Two strictly correlated electrons in a row of two model atoms

On a continuous line, the density ρ is a sum of normalized peaks, with weights 1 for exp(−2|x|) and 1 for exp(−2|x − 2|). Pairs at distance d repel with w = 1/d. V is the least mean repulsion of any plan, a joint distribution of the two positions with density ρ.

Bounds on the repulsion are rounded outwards (lower ones down, upper ones up). Gaps come from the printed numbers.

Let N(x) be the mean number to the left of x. For falling, convex w, Seidl's plan is optimal (Colombo, De Pascale and Di Marino): draw t uniformly from (0, 1), and put the electrons where N(x) = t and t + 1. It keeps the count in every interval as steady as whole numbers allow. Here the electrons' territories meet at x = 1.00.

To bound its energy, cut t into K equal slices. Since w is convex, a pair's mean repulsion in a slice is at least w at its mean distance (Jensen), and at most the chord of w there, drawn across all distances that the positions' ranges allow (w at the least, if they are unbounded). For K = 5, with the chords from unrounded positions:
t | ranges of the positions | mean positions | repulsion ≥ | ≤
0 to 0.2 | −∞ to −0.47, 1.00 to 1.59 | −0.967, 1.326 | 0.436 | 0.682
0.2 to 0.4 | −0.47 to −0.12, 1.59 to 1.90 | −0.274, 1.761 | 0.491 | 0.505
0.4 to 0.6 | −0.12 to 0.10, 1.90 to 2.12 | −0.01, 2.01 | 0.495 | 0.501
0.6 to 0.8 | 0.10 to 0.41, 2.12 to 2.47 | 0.239, 2.274 | 0.491 | 0.505
0.8 to 1 | 0.41 to 1.00, 2.47 to ∞ | 0.674, 2.967 | 0.436 | 0.682

Averaging over the slices, with the last upper bound standing for V in gap/V:
K | V ≥ | V ≤ | gap/V | time
1 | 0.468 | no bound | – | <0.01 s
2 | 0.468 | 0.992 | 111% | <0.01 s
5 | 0.4698 | 0.5750 | 22% | 0.01 s
20 | 0.4721 | 0.4837 | 2.5% | 0.03 s
100 | 0.47290 | 0.47404 | 0.24% | 0.2 s
500 | 0.472996 | 0.473132 | 0.029% | 0.8 s

The dual certificate is the Kantorovich potential u, whose slope at x is the leftward force from the other electron when one is at x. With u(−∞) = 0, uncertified and from unrounded positions:
x | ρ | N(x) | the other | u′ | u
−1.5 | 0.051 | 0.025 | 1.1 | 0.149 | 0.396
−1 | 0.14 | 0.069 | 1.2 | 0.198 | 0.483
−0.5 | 0.37 | 0.187 | 1.6 | 0.235 | 0.592
0 | 1.0 | 0.509 | 2.0 | 0.245 | 0.713
0.5 | 0.42 | 0.841 | 2.6 | 0.231 | 0.833
1.5 | 0.42 | 1.159 | −0.6 | −0.231 | 0.833
2 | 1.0 | 1.491 | 0.0 | −0.245 | 0.713
2.5 | 0.37 | 1.813 | 0.4 | −0.235 | 0.592
3 | 0.14 | 1.931 | 0.8 | −0.198 | 0.483
3.5 | 0.051 | 1.975 | 0.9 | −0.149 | 0.396

Moving the peaks, with their shapes fixed (K = 200):
centres | V ≥ | V ≤
0, 1 | 0.76424 | 0.76485
0, 1.5 | 0.59281 | 0.59333
0, 3 | 0.32859 | 0.32894
0, 4 | 0.24897 | 0.24927